Completing the square for a hindered plane rotor

(a) A plane rotor has H = −d²/dθ² + V with V = −2 cos θ + cos 2θ, on 2π-periodic functions and in units of its rotational constant. E₀ is its lowest energy. Bound E₀ from below by factorizing H, and from above by a trial state.
(b) As in (a), with V = −2 cos θ + 2 cos 2θ.
(c) As in (a), with V = −2 cos θ + 9 cos 2θ.

Bounds are rounded outwards (lower ones down, upper ones up). Gaps, and the percentages by which bounds miss, come from the rounded numbers as printed.

(a) The ground state has no node, so work among states even in θ. With c = cos θ ∈ [−1, 1], V = 2c² − 2c − 1.

For real W(θ), integrating ‖ψ′ + Wψ‖² by parts gives H = A†A + U, with A = d/dθ + W and U = V + W′ − W². As A†A ≥ 0, E₀ ≥ inf U, and a number lies under U if the difference can be written with no negative term.

With W = ac² sin θ, U = a²c⁶ − a²c⁴ + 3ac³ + 2c² − (2a + 2)c − 1, and inf U is largest near a = −0.315. For W = −(c²/3) sin θ,
  W′ = 2c/3 − c³ and W² = c⁴/9 − c⁶/9
  U = c⁶/9 − c⁴/9 − c³ + 2c² − 4c/3 − 1
  U + 4/3 = c⁶/9 − c⁴/9 − c³ + 2c² − 4c/3 + 1/3 = (1 − c)[(3/4)(c − 2/3)² + c²(1 − c)[(1/9)(c + 1)² + 1/9] + c²/36] ≥ 0
so E₀ ≥ −4/3 > −1.334.

With W = (bc + a) sin θ, U = b²c⁴ + 2abc³ + (a² − b² + 2b + 2)c² + (−2ab + a − 2)c − a² − b − 1, and inf U is largest near a = 0.777 and b = −0.695. For W = (3/4 − 2c/3) sin θ,
  W′ = −4c²/3 + 3c/4 + 2/3 and W² = −4c⁴/9 + c³ − 17c²/144 − c + 9/16
  U = 4c⁴/9 − c³ + 113c²/144 − c/4 − 43/48
  U + 37/40 = 4c⁴/9 − c³ + 113c²/144 − c/4 + 7/240 = (4/9)(c² − 9c/8 + 1/4)² + 1/720 ≥ 0
so E₀ ≥ −37/40 = −0.925.

Upper bound. The mean energy of any trial state is at least E₀. Take ψ = 1 + 4c/5, so that ψ′ = −(4/5) sin θ. Averaging over the normalized measure, ⟨cⁿ⁺²⟩/⟨cⁿ⟩ = (n + 1)/(n + 2) and odd moments vanish, so ⟨c²⟩ = 1/2 and ⟨c⁴⟩ = 3/8. Then
  norm = ⟨16c²/25 + 8c/5 + 1⟩ = 8/25 + 1 = 33/25
  kinetic = ⟨−16c²/25 + 16/25⟩ = −8/25 + 16/25 = 8/25
  potential = ⟨32c⁴/25 + 48c³/25 − 46c²/25 − 18c/5 − 1⟩ = 12/25 − 23/25 − 1 = −36/25
and E₀ ≤ (8/25 − 36/25)/(33/25) = −28/33 < −0.848.

So −0.925 ≤ E₀ ≤ −0.848, a gap of 12% of the zero-point energy (0.640). Numerically (uncertified) E₀ ≈ −0.8605. On the same scale the lower bounds −1.334 and −0.925 miss it by 74% and 10%, and the upper by 2.0%. In the numerical state, and for the last W, ⟨A†A⟩ makes up 32% of E₀ + 37/40 and ⟨U + 37/40⟩ the other 68%.

(b) With c = cos θ ∈ [−1, 1], V = 4c² − 2c − 2.

With W = ac sin θ, U = a²c⁴ + (−a² + 2a + 4)c² − 2c − a − 2, and inf U is largest near a = −0.925. For W = −c sin θ,
  W′ = 1 − 2c² and W² = c² − c⁴
  U = c⁴ + c² − 2c − 1
  U + 7/4 = c⁴ + c² − 2c + 3/4 = (c − 1/2)²[(c + 1/2)² + 1/2] + (c − 3/4)² ≥ 0
so E₀ ≥ −7/4 = −1.75.

With W = (bc + a) sin θ, U = b²c⁴ + 2abc³ + (a² − b² + 2b + 4)c² + (−2ab + a − 2)c − a² − b − 2, and inf U is largest near a = 0.610 and b = −1.38. For W = (3/5 − 7c/5) sin θ,
  W′ = −14c²/5 + 3c/5 + 7/5 and W² = −49c⁴/25 + 42c³/25 + 8c²/5 − 42c/25 + 9/25
  U = 49c⁴/25 − 42c³/25 − 2c²/5 + 7c/25 − 24/25
  U + 27/25 = 49c⁴/25 − 42c³/25 − 2c²/5 + 7c/25 + 3/25 = (49/25)(c² − 3c/7 − 1/5)² + (3/125)(c − 7/6)² + 67/7500 ≥ 0
so E₀ ≥ −27/25 = −1.08.

Upper bound. Take ψ = 1 + c, so that ψ′ = −sin θ. Averaging over the normalized measure, ⟨cⁿ⁺²⟩/⟨cⁿ⟩ = (n + 1)/(n + 2) and odd moments vanish, so ⟨c²⟩ = 1/2 and ⟨c⁴⟩ = 3/8. Then
  norm = ⟨c² + 2c + 1⟩ = 1/2 + 1 = 3/2
  kinetic = ⟨−c² + 1⟩ = −1/2 + 1 = 1/2
  potential = ⟨4c⁴ + 6c³ − 2c² − 6c − 2⟩ = 3/2 − 1 − 2 = −3/2
and E₀ ≤ (1/2 − 3/2)/(3/2) = −2/3 < −0.666.

A more flexible state does better. Take ψ = 1 + c/2 − c²/2, so that ψ′ = (c − 1/2) sin θ. With ⟨c⁶⟩ = 5/16 as well,
  norm = ⟨c⁴/4 − c³/2 − 3c²/4 + c + 1⟩ = 3/32 − 3/8 + 1 = 23/32
  kinetic = ⟨−c⁴ + c³ + 3c²/4 − c + 1/4⟩ = −3/8 + 3/8 + 1/4 = 1/4
  potential = ⟨c⁶ − 5c⁵/2 − 5c⁴/2 + 13c³/2 + 7c²/2 − 4c − 2⟩ = 5/16 − 15/16 + 7/4 − 2 = −7/8
and E₀ ≤ (1/4 − 7/8)/(23/32) = −20/23 < −0.869.

So −1.080 ≤ E₀ ≤ −0.869, a gap of 16% of the zero-point energy (1.33). Numerically (uncertified) E₀ ≈ −0.9165. On the same scale the lower bounds −1.750 and −1.080 miss it by 63% and 12%, and the upper bounds −0.666 and −0.869 by 19% and 3.6%. In the numerical state, and for the last W, ⟨A†A⟩ makes up 11% of E₀ + 27/25 and ⟨U + 27/25⟩ the other 89%.

(c) With c = cos θ ∈ [−1, 1], V = 18c² − 2c − 9.

With W = ac sin θ, U = a²c⁴ + (−a² + 2a + 18)c² − 2c − a − 9, and inf U is largest near a = −3.37. For W = −3c sin θ,
  W′ = 3 − 6c² and W² = 9c² − 9c⁴
  U = 9c⁴ + 3c² − 2c − 6
  U + 19/3 = 9c⁴ + 3c² − 2c + 1/3 = 3(c − 1/3)² + 9c⁴ ≥ 0
so E₀ ≥ −19/3 > −6.34.

With W = (bc + a) sin θ, U = b²c⁴ + 2abc³ + (a² − b² + 2b + 18)c² + (−2ab + a − 2)c − a² − b − 9, and inf U is largest near a = 0.265 and b = −3.71. For W = (1/4 − 15c/4) sin θ,
  W′ = −15c²/2 + c/4 + 15/4 and W² = −225c⁴/16 + 15c³/8 + 14c² − 15c/8 + 1/16
  U = 225c⁴/16 − 15c³/8 − 7c²/2 + c/8 − 85/16
  U + 447/80 = 225c⁴/16 − 15c³/8 − 7c²/2 + c/8 + 11/40 = (c − 2/5)²[(225/16)(c + 1/3)² + 5/32] + c²/32 ≥ 0
so E₀ ≥ −447/80 > −5.59.

Upper bound. Take ψ = 1 + c, so that ψ′ = −sin θ. Averaging over the normalized measure, ⟨cⁿ⁺²⟩/⟨cⁿ⟩ = (n + 1)/(n + 2) and odd moments vanish, so ⟨c²⟩ = 1/2 and ⟨c⁴⟩ = 3/8. Then
  norm = ⟨c² + 2c + 1⟩ = 1/2 + 1 = 3/2
  kinetic = ⟨−c² + 1⟩ = −1/2 + 1 = 1/2
  potential = ⟨18c⁴ + 34c³ + 5c² − 20c − 9⟩ = 27/4 + 5/2 − 9 = 1/4
and E₀ ≤ (1/2 + 1/4)/(3/2) = 1/2 = 0.5.

A more flexible state does better. Take ψ = 1 − c², so that ψ′ = 2c sin θ. With ⟨c⁶⟩ = 5/16 as well,
  norm = ⟨c⁴ − 2c² + 1⟩ = 3/8 − 1 + 1 = 3/8
  kinetic = ⟨−4c⁴ + 4c²⟩ = −3/2 + 2 = 1/2
  potential = ⟨18c⁶ − 2c⁵ − 45c⁴ + 4c³ + 36c² − 2c − 9⟩ = 45/8 − 135/8 + 18 − 9 = −9/4
and E₀ ≤ (1/2 − 9/4)/(3/8) = −14/3 < −4.66.

So −5.59 ≤ E₀ ≤ −4.66, a gap of 23% of the zero-point energy (3.96). Numerically (uncertified) E₀ ≈ −5.099. On the same scale the lower bounds −6.34 and −5.59 miss it by 31% and 12%, and the upper bounds 0.50 and −4.66 by 141% and 11%. In the numerical state, and for the last W, ⟨A†A⟩ makes up 22% of E₀ + 447/80 and ⟨U + 447/80⟩ the other 78%.